A two-dimensional donor in a half disc: hypervirial bounds

In effective atomic units, H = −½∇² − 1/r acts in the 2D continuum region r < 1, 0 < φ < π, with ψ = 0 at r = 1 and ψ = 0 on the flat part of the boundary. Use moments of the density to locate E, the second level with the angular factor sin φ, and its force on the wall at r = R = 1, meaning −∂E/∂R at fixed potential. Levels are counted within that sector.

Bounds, including intermediate ones, are rounded outwards (lower ones down, upper ones up). Gaps come from the printed numbers.

With r = x and e = 2E, u = √r × (radial function) obeys −u″ + Qu = eu, where Q = (3/4)/x² − 2/x. Let ∫u² dx = 1 and w = u′(1)². For g(0) = 0, the commutator with g∂ + ∂g gives ⟨Dg⟩ = g(1)w, where Dg = ½g‴ + 2(e − Q)g′ − Q′g. So
  g = x: w = 2e + 2⟨1/x⟩
  g = x²: w = 4e⟨x⟩ − (3/2)⟨1/x⟩ + 6
  g = x³: w = 6e⟨x²⟩ + 10⟨x⟩
  g = x⁴: w = 8e⟨x³⟩ + (15/2)⟨x⟩ + 14⟨x²⟩
  g = x⁵: w = 10e⟨x⁴⟩ + 24⟨x²⟩ + 18⟨x³⟩
  g = x⁶: w = 12e⟨x⁵⟩ + (105/2)⟨x³⟩ + 22⟨x⁴⟩
  g = x⁷: w = 14e⟨x⁶⟩ + 96⟨x⁴⟩ + 26⟨x⁵⟩
  g = x⁸: w = 16e⟨x⁷⟩ + (315/2)⟨x⁵⟩ + 30⟨x⁶⟩
If Dg > 0 inside and g(1) ≤ 0, the two sides have opposite signs, so no level has that e. Dg is linear in e, so checking two energies excludes all between. The windows below are placed knowing the levels, from local-energy bounds.

g = x − 127x³ + 582x⁴ − 988x⁵ + 730x⁶ − 198x⁷ has g(1) = 0 and
  x·Dg = e(2x − 762x³ + 4656x⁴ − 9880x⁵ + 8760x⁶ − 2772x⁷) + 2 + 3095x² − 15564x³ + 20541x⁴ − 2948x⁵ − 5148x⁶.
At e = 19 that is 2 + 38x + 3095x² − 30042x³ + 109005x⁴ − 190668x⁵ + 161292x⁶ − 52668x⁷, which stays above 1.3 on 0 < x < 1, coming closest near x = 0.62.
At e = 26 that is 2 + 52x + 3095x² − 35376x³ + 141597x⁴ − 259828x⁵ + 222612x⁶ − 72072x⁷, which stays above 0.84 on 0 < x < 1, coming closest near x = 0.74.
This excludes 19 ≤ e ≤ 26.

g = 2x + 2x² + 13x³ − 611x⁴ + 2441x⁵ − 3826x⁶ + 2681x⁷ − 702x⁸ has g(1) = 0 and
  x·Dg = e(4x + 8x² + 78x³ − 4888x⁴ + 24410x⁵ − 45912x⁶ + 37534x⁷ − 11232x⁸) + 1 + 12x − (8905/2)x² + 50030x³ − 156927x⁴ + 173204x⁵ − 40859x⁶ − 21060x⁷.
At e = 29 that is 1 + 128x − (8441/2)x² + 52292x³ − 298679x⁴ + 881094x⁵ − 1372307x⁶ + 1067426x⁷ − 325728x⁸, which stays above 0.88 on 0 < x < 1, coming closest near x = 0.75.
At e = 31 that is 1 + 136x − (8409/2)x² + 52448x³ − 308455x⁴ + 929914x⁵ − 1464131x⁶ + 1142494x⁷ − 348192x⁸, which stays above 0.35 on 0 < x < 1, coming closest near x = 0.30.
This excludes 29 ≤ e ≤ 31.

Local-energy bounds show that the second level is the only one between e = 31 and 71, with the next Δ ≈ 53.6 higher. For each degree of g, linear programs extend chains of excluded windows inwards from those two values until the steps become small, each aimed part of the way to the known level and checked exactly. On what is left, any g with g(1) = 1 puts w between the extremes of Dg.
degree | new windows | e ≥ | e ≤ | gap/Δ | w ≥ | w ≤ | seconds
4 | 0 | 31 | 71 | 0.75 | – | – | 0.05
6 | 0 | 31 | 71 | 0.75 | – | – | 0.06
8 | 1 | 31 | 71 | 0.75 | – | – | 0.08
10 | 6 | 41 | 71 | 0.56 | – | – | 0.3
12 | 18 | 43.2 | 44.6 | 0.026 | 91.8 | 94.6 | 0.7
14 | 11 | 43.86 | 44.00 | 0.0026 | 93.08 | 93.35 | 0.7
16 | 18 | 43.892 | 43.918 | 4.9e-4 | 93.150 | 93.195 | 1
The best of these give 21.946 ≤ E ≤ 21.959, and the force w/(2R³) = w/2 lies between 46.575 and 46.598.

The eigenfunction has e ≈ 43.91, ⟨1/x⟩ ≈ 2.680, ⟨x⟩ ≈ 0.5192 and ⟨x²⟩ ≈ 0.3340 (uncertified), so the first relation reads w ≈ 87.82 + 5.36 ≈ 93.2.